Order of two Bloch levels at M in a hexagonal lattice with plane group p6

A particle in the infinite continuum has H = −∇² + V, with

V = −0.3 C₁ + 0.2 C₂ − 0.1 C₃
C₁ = cos x + cos y + cos(x − y)
C₂ = cos(2x − y) + cos(x − 2y) + cos(x + y)
C₃ = cos(3x − 2y) + cos(2x + y) + cos(x − 3y)

The coordinates are the phases bᵢ·r of the cell's reciprocal basis, so ∇² = ∂x² + ∂x∂y + ∂y², with energies in units of ħ²b₁²/2m. Reciprocal vectors G = (h, j) have integer entries, and |G|² = h² + hj + j².

At Bloch vector k = (1/2, 0), sector A is odd under (x, y) → (−x, −y). Sector B is even under (−x, −y). Bound their lowest levels, E_A and E_B, and Δ = E_B − E_A.

Bounds are rounded outwards (lower ones down, upper ones up). Percentages, and bounds on Δ for this V, come from the printed numbers.

Term by term V ≥ −(0.3×3 + 0.2×3 + 0.1×3) = −1.8, and subdividing the cell proves V ≥ v = −0.601.

Sector A has symmetrized waves of kinetic energy 0.25, 0.75, 1.75, …, of which 19 are needed.

function | kinetic energy t | mean square
f₁ = sin(x/2) | 0.25 | 1/2
f₂ = sin(x/2 − y) | 0.75 | 1/2
f₃ = sin(3x/2 − y) | 1.75 | 1/2
f₄ = sin(x/2 + y) | 1.75 | 1/2
f₅ = sin(3x/2) | 2.25 | 1/2
f₆ = sin(3x/2 − 2y) | 3.25 | 1/2
f₇ = sin(x/2 − 2y) | 3.25 | 1/2
f₈ = sin(5x/2 − y) | 4.75 | 1/2
f₉ = sin(3x/2 + y) | 4.75 | 1/2
f₁₀ = sin(5x/2 − 2y) | 5.25 | 1/2
f₁₁ = sin(5x/2) | 6.25 | 1/2
f₁₂ = sin(3x/2 − 3y) | 6.75 | 1/2
f₁₃ = sin(5x/2 − 3y) | 7.75 | 1/2
f₁₄ = sin(x/2 − 3y) | 7.75 | 1/2
f₁₅ = sin(7x/2 − 2y) | 9.25 | 1/2
f₁₆ = sin(5x/2 + y) | 9.75 | 1/2
f₁₇ = sin(7x/2) | 12.25 | 1/2
f₁₈ = sin(5x/2 − 4y) | 12.25 | 1/2
f₁₉ = sin(9x/2 − 3y) | 15.75 | 1/2

C₁f₁ = −(1/2) f₁ + (1/2) f₃ + (1/2) f₄ + (1/2) f₅
C₂f₁ = −(1/2) f₃ − (1/2) f₄ + (1/2) f₆ − (1/2) f₇ + (1/2) f₈ + (1/2) f₉
C₃f₁ = −(1/2) f₉ − (1/2) f₁₀ + (1/2) f₁₂ − (1/2) f₁₄ + (1/2) f₁₅ + (1/2) f₁₆
Vf₁ = 0.15 f₁ − 0.25 f₃ − 0.25 f₄ − 0.15 f₅ + 0.1 f₆ − 0.1 f₇ + 0.1 f₈ + 0.15 f₉ + 0.05 f₁₀ − 0.05 f₁₂ + 0.05 f₁₄ − 0.05 f₁₅ − 0.05 f₁₆
C₁f₃ = (1/2) f₁ + (1/2) f₂ + (1/2) f₅ + (1/2) f₆ + (1/2) f₈ + (1/2) f₁₀
C₂f₃ = −(1/2) f₁ + (1/2) f₄ + (1/2) f₇ + (1/2) f₁₁ + (1/2) f₁₃ + (1/2) f₁₅
C₃f₃ = −(1/2) f₃ + (1/2) f₁₇ + (1/2) f₁₈ + (1/2) f₁₉
Vf₃ = −0.25 f₁ − 0.15 f₂ + 0.05 f₃ + 0.1 f₄ − 0.15 f₅ − 0.15 f₆ + 0.1 f₇ − 0.15 f₈ − 0.15 f₁₀ + 0.1 f₁₁ + 0.1 f₁₃ + 0.1 f₁₅ − 0.05 f₁₇ − 0.05 f₁₈ − 0.05 f₁₉

So f₁ has energy θ = 0.25 + 0.15 = 0.4, and squared couplings (after normalization) w₃ = 0.25² = 0.0625, w₄ = 0.25² = 0.0625, w₅ = 0.15² = 0.0225, w₆ = 0.1² = 0.01, w₇ = 0.1² = 0.01, w₈ = 0.1² = 0.01, w₉ = 0.15² = 0.0225, w₁₀ = 0.05² = 0.0025, w₁₂ = 0.05² = 0.0025, w₁₄ = 0.05² = 0.0025, w₁₅ = 0.05² = 0.0025 and w₁₆ = 0.05² = 0.0025. Orthogonal to f₁ and f₃, H ≥ t + v ≥ 0.75 − 0.601 = 0.149. So E = 0.132 is a lower bound if the Schur complement of H − E on f₁ and f₃ is nonnegative. Each other function lowers that by at most the product of its couplings over t + v − E, which leaves 1/2 × [[a, b], [b, c]], with
a = 0.268 − 0.0625/1.017 − 0.0225/1.517 − 0.02/2.517 − 0.0325/4.017 − 0.0025/4.517 − 0.0025/6.017 − 0.0025/7.017 − 0.0025/8.517 − 0.0025/9.017 ≥ 0.1737
c = 1.668 − 0.0225/0.017 − 0.01/1.017 − 0.0225/1.517 − 0.0325/2.517 − 0.0225/4.017 − 0.0225/4.517 − 0.01/5.517 − 0.01/7.017 − 0.01/8.517 − 0.005/11.517 − 0.0025/15.017 ≥ 0.2912
|b| = |−0.25 + 0.025/1.017 − 0.0225/1.517 + 0.025/2.517 + 0.015/4.017 + 0.0075/4.517 + 0.005/8.517| ≤ 0.2244
As a > 0 and ac ≥ b², E_A ≥ 0.132. From above, f₁ + u f₃ has energy (0.4 − 0.5 u + 1.8 u²)/(1 + u²), and u = 0.17 gives E_A ≤ 0.357.

Sector B starts at t = 0.25, 0.75, 1.75, …, of which 19 are needed.

function | t | mean square
g₁ = cos(x/2) | 0.25 | 1/2
g₂ = cos(x/2 − y) | 0.75 | 1/2
g₃ = cos(3x/2 − y) | 1.75 | 1/2
g₄ = cos(x/2 + y) | 1.75 | 1/2
g₅ = cos(3x/2) | 2.25 | 1/2
g₆ = cos(3x/2 − 2y) | 3.25 | 1/2
g₇ = cos(x/2 − 2y) | 3.25 | 1/2
g₈ = cos(5x/2 − y) | 4.75 | 1/2
g₉ = cos(3x/2 + y) | 4.75 | 1/2
g₁₀ = cos(5x/2 − 2y) | 5.25 | 1/2
g₁₁ = cos(x/2 + 2y) | 5.25 | 1/2
g₁₂ = cos(5x/2) | 6.25 | 1/2
g₁₃ = cos(3x/2 − 3y) | 6.75 | 1/2
g₁₄ = cos(x/2 − 3y) | 7.75 | 1/2
g₁₅ = cos(7x/2 − 2y) | 9.25 | 1/2
g₁₆ = cos(3x/2 + 2y) | 9.25 | 1/2
g₁₇ = cos(5x/2 + y) | 9.75 | 1/2
g₁₈ = cos(7x/2 − 3y) | 10.75 | 1/2
g₁₉ = cos(3x/2 − 4y) | 12.25 | 1/2

C₁g₁ = (1/2) g₁ + g₂ + (1/2) g₃ + (1/2) g₄ + (1/2) g₅
C₂g₁ = (1/2) g₃ + (1/2) g₄ + (1/2) g₆ + (1/2) g₇ + (1/2) g₈ + (1/2) g₉
C₃g₁ = (1/2) g₉ + (1/2) g₁₀ + (1/2) g₁₃ + (1/2) g₁₄ + (1/2) g₁₅ + (1/2) g₁₇
Vg₁ = −0.15 g₁ − 0.3 g₂ − 0.05 g₃ − 0.05 g₄ − 0.15 g₅ + 0.1 g₆ + 0.1 g₇ + 0.1 g₈ + 0.05 g₉ − 0.05 g₁₀ − 0.05 g₁₃ − 0.05 g₁₄ − 0.05 g₁₅ − 0.05 g₁₇
C₁g₂ = g₁ + (1/2) g₃ + (1/2) g₄ + (1/2) g₆ + (1/2) g₇
C₂g₂ = (1/2) g₂ + g₅ + (1/2) g₁₀ + (1/2) g₁₁ + (1/2) g₁₃
C₃g₂ = (1/2) g₇ + (1/2) g₈ + (1/2) g₁₂ + (1/2) g₁₆ + (1/2) g₁₈ + (1/2) g₁₉
Vg₂ = −0.3 g₁ + 0.1 g₂ − 0.15 g₃ − 0.15 g₄ + 0.2 g₅ − 0.15 g₆ − 0.2 g₇ − 0.05 g₈ + 0.1 g₁₀ + 0.1 g₁₁ − 0.05 g₁₂ + 0.1 g₁₃ − 0.05 g₁₆ − 0.05 g₁₈ − 0.05 g₁₉

Here θ = 0.25 − 0.15 = 0.1, and w₂ = 0.3² = 0.09, w₃ = 0.05² = 0.0025, w₄ = 0.05² = 0.0025, w₅ = 0.15² = 0.0225, w₆ = 0.1² = 0.01, w₇ = 0.1² = 0.01, w₈ = 0.1² = 0.01, w₉ = 0.05² = 0.0025, w₁₀ = 0.05² = 0.0025, w₁₃ = 0.05² = 0.0025, w₁₄ = 0.05² = 0.0025, w₁₅ = 0.05² = 0.0025 and w₁₇ = 0.05² = 0.0025. Keeping g₁ and g₂, with E = −0.029 below 1.75 − 0.601:
a = 0.129 − 0.005/1.178 − 0.0225/1.678 − 0.02/2.678 − 0.0125/4.178 − 0.0025/4.678 − 0.0025/6.178 − 0.0025/7.178 − 0.0025/8.678 − 0.0025/9.178 ≥ 0.099
c = 0.879 − 0.045/1.178 − 0.04/1.678 − 0.0625/2.678 − 0.0025/4.178 − 0.02/4.678 − 0.0025/5.678 − 0.01/6.178 − 0.0025/8.678 − 0.0025/10.178 − 0.0025/11.678 ≥ 0.7859
|b| = |−0.3 − 0.015/1.178 + 0.03/1.678 + 0.035/2.678 + 0.005/4.178 + 0.005/4.678 + 0.005/6.178| ≤ 0.2788
As a > 0 and ac ≥ b², E_B ≥ −0.029. From above, g₁ + u g₂ has energy (0.1 − 0.6 u + 0.85 u²)/(1 + u²), and u = 0.35 gives E_B ≤ −0.005.

So far −0.386 ≤ Δ ≤ −0.137, which already puts B lower. Now let P project on a sector's n functions of least kinetic energy, listed above or not. Ritz's upper bound ignores the rest. Schur's lower bound keeps the couplings to them, but lowers V to −0.601 among them. Aronszajn's lowers W = V + 0.601 ≥ 0 to WP(PWP)⁻¹PW, and also bounds the second level, which Temple's inequality needs.

sector | n | Ritz (upper) | Schur | Aronszajn | Temple | (upper − best lower)/splitting | time
A | 1 | 0.40 | 0.14 | 0.14 | no bound | 82% | 3 ms
A | 4 | 0.320 | 0.285 | 0.287 | 0.053 | 10% | 3 ms
A | 9 | 0.2968 | 0.2952 | 0.2952 | 0.2649 | 0.50% | 4 ms
A | 21 | 0.295409 | 0.295361 | 0.295362 | 0.293344 | 0.015% | 4 ms
A | 48 | 0.29536370 | 0.29536368 | 0.29536368 | 0.29536219 | 6.3×10⁻⁶% | 7 ms
B | 1 | 0.10 | −0.20 | −0.11 | −0.31 | 66% | 3 ms
B | 4 | −0.0156 | −0.0241 | −0.0235 | −0.0436 | 2.5% | 3 ms
B | 9 | −0.02097 | −0.02189 | −0.02188 | −0.02891 | 0.29% | 4 ms
B | 21 | −0.021798 | −0.021836 | −0.021836 | −0.022311 | 0.012% | 5 ms
B | 48 | −0.02183398 | −0.02183400 | −0.02183400 | −0.02183423 | 6.3×10⁻⁶% | 8 ms

Hence −0.31719770 ≤ Δ ≤ −0.31719766, and B is lower. Among all the levels at this k (uncertified), E_A is band 2 and E_B is band 1.

First-order perturbation theory gives Δ = −0.3. Second order gives 0.4 − 0.125/1.5 − 0.0225/2 − 0.02/3 − 0.0325/4.5 − 0.0025/5 − 0.0025/6.5 − 0.0025/7.5 − 0.0025/9 − 0.0025/9.5 ≈ 0.2898 for A, which is provably too low, by about 1.8% of |Δ|. For B it gives 0.1 − 0.09/0.5 − 0.005/1.5 − 0.0225/2 − 0.02/3 − 0.0125/4.5 − 0.0025/5 − 0.0025/6.5 − 0.0025/7.5 − 0.0025/9 − 0.0025/9.5 ≈ −0.1058, which is provably too low, by about 26% of |Δ|.

By Hellmann–Feynman, ⟨C⟩ is a level's slope in that term's amplitude. The means in the converged states are uncertified, and the last column is proved.

term | mean in f₁ | in state A | in g₁ | in state B | Δ without the term
C₁ | −1/2 | −0.07 | 1/2 | 1.23 | [0.00303, 0.00304]
C₂ | 0 | −0.34 | 0 | 0.15 | [−0.433, −0.432]
C₃ | 0 | 0.02 | 0 | 0.01 | [−0.319, −0.318]

Removing C₁ reverses the order.